Bose–Hubbard model on the body-centred cubic lattice at filling 1/3

Each site of the infinite body-centred cubic lattice holds any number of bosons, n = b†b. A site has 8 neighbours.
H = −Σ_⟨ij⟩ K_ij + Σ u_i, with K_ij = b_i†b_j + h.c. and u = 3n(n − 1).
Bound e, the lowest energy per site at mean density ⟨n⟩ = 1/3.

Bounds are rounded outwards (lower ones down, upper ones up). Gaps come from the printed numbers.

Anderson's bound writes H as a sum of overlapping cluster Hamiltonians h, each at least its lowest level. A chemical potential handles the density: replacing u by v = u + 8n shifts e by 8/3. Each h conserves N = Σ n, so small N can be diagonalized (levels at or near the minimum are rounded down, to certified floors). For the tail of large N, h is bounded by a sum of one-site floors, since ±K_ij ≤ n_i + n_j.
A bond has h = −K₁₂ + (1/8)(v₁ + v₂). On |1, 1⟩, |2, 0⟩ (symmetrized) it is [2, −2; −2, 11/4]. For N = 0…2 the lowest levels are 0, −0.0001, 0.34. For whole n the floor is 0.375n² − 0.375n ≥ 0 on each end, so h ≥ 0 for all N. So e ≥ −8/3 + 4 × (−0.0001) ≥ −2.668.

For the star of bonds around a site, let h be 0.54u + 3.4n at the centre, plus the mean of 0.46u + 3.39n − 4K over its 8 neighbours. For N = 0…6 the lowest levels are 0, −0.141, −0.215, −0.2316, −0.196, −0.111, 0.022, and none is below 0.199 from there to N = 12. For whole n the floor is 1.62n² − 2.22n ≥ 0.27n − 0.87 on the centre and 0.1725n² − 0.24875n ≥ 0.27n − 0.3475 on each of 8 tips, so h ≥ 0.27N − 3.65, which is at least −0.14 from N = 13 on. The stars add up to H with u replaced by u + 6.79n, so e ≥ −679/300 − 0.2316 ≥ −2.495.

Trial states bound e from above. The best Gutzwiller product of one-site states that was found has probabilities P(0), P(1), … ≈ 0.697, 0.274, 0.028, 0.001, <0.001, … with |⟨b⟩| = 0.57. From its unrounded amplitudes, on-site energy 0.189 and hopping −2.606 give e ≤ −2.417. Products of clusters of 2 sites, holding 1/8 of the bonds, give −2.418. Those of 4 sites, holding 1/4 of the bonds, give −2.418.

In the table, a cluster's bonds first have equal weights within a class, each with its share of its ends. Then each u, n and bond gets its own weight. The chemical potential is optimized for every entry. Sectors up to the listed N are certified one by one, on symmetric states, which hold the lowest level by Perron–Frobenius. Gaps from the reweighted bounds to −2.418 are relative to T = 2.61, the size of the hopping energy in the cluster product.
clusters | sites | N ≤ | states in the largest sector | e ≥ (equal) | e ≥ (reweighted) | gap | seconds
bonds | 2 | 24 | 13 | −2.667 | −2.667 | 9.5% | 0.07
4-rings | 4, 4 | 5 | 10 | −2.567 | −2.567 | 5.7% | 0.06
stars | 9 | 12 | 258 | −2.496 | −2.495 | 3.0% | 0.3

For the stars, leaving the weights of n or of u unoptimized gives −2.495 or −2.496. With all weights free, also making equivalent sites agree on every P(n) up to n = 4 adds nothing visible. At the reweighted optimum (−2.495) the 9-site cluster has N = 3, and P(n) ≈ 0.689, 0.290, 0.021, <0.001, … on a site of degree 8, against 0.697, 0.274, 0.028, 0.001, <0.001, … in the cluster product. Thus −2.495 ≤ e ≤ −2.418.

With the hopping scaled by s, using reweighted stars:
s | e ≥ | Gutzwiller e ≤ | its largest |⟨b⟩|
1/4 | −0.567 | −0.524 | 0.54
1/2 | −1.194 | −1.132 | 0.56
3/4 | −1.841 | −1.769 | 0.57
5/4 | −3.154 | −3.071 | 0.57
3/2 | −3.815 | −3.728 | 0.57
2 | −5.140 | −5.049 | 0.58
As e is concave in s, the true hopping energy at s = 1 is at least (−5.14 + 2.418)/1 = −2.722 and at most (−2.418 + 0.567)/0.75 = −2.468.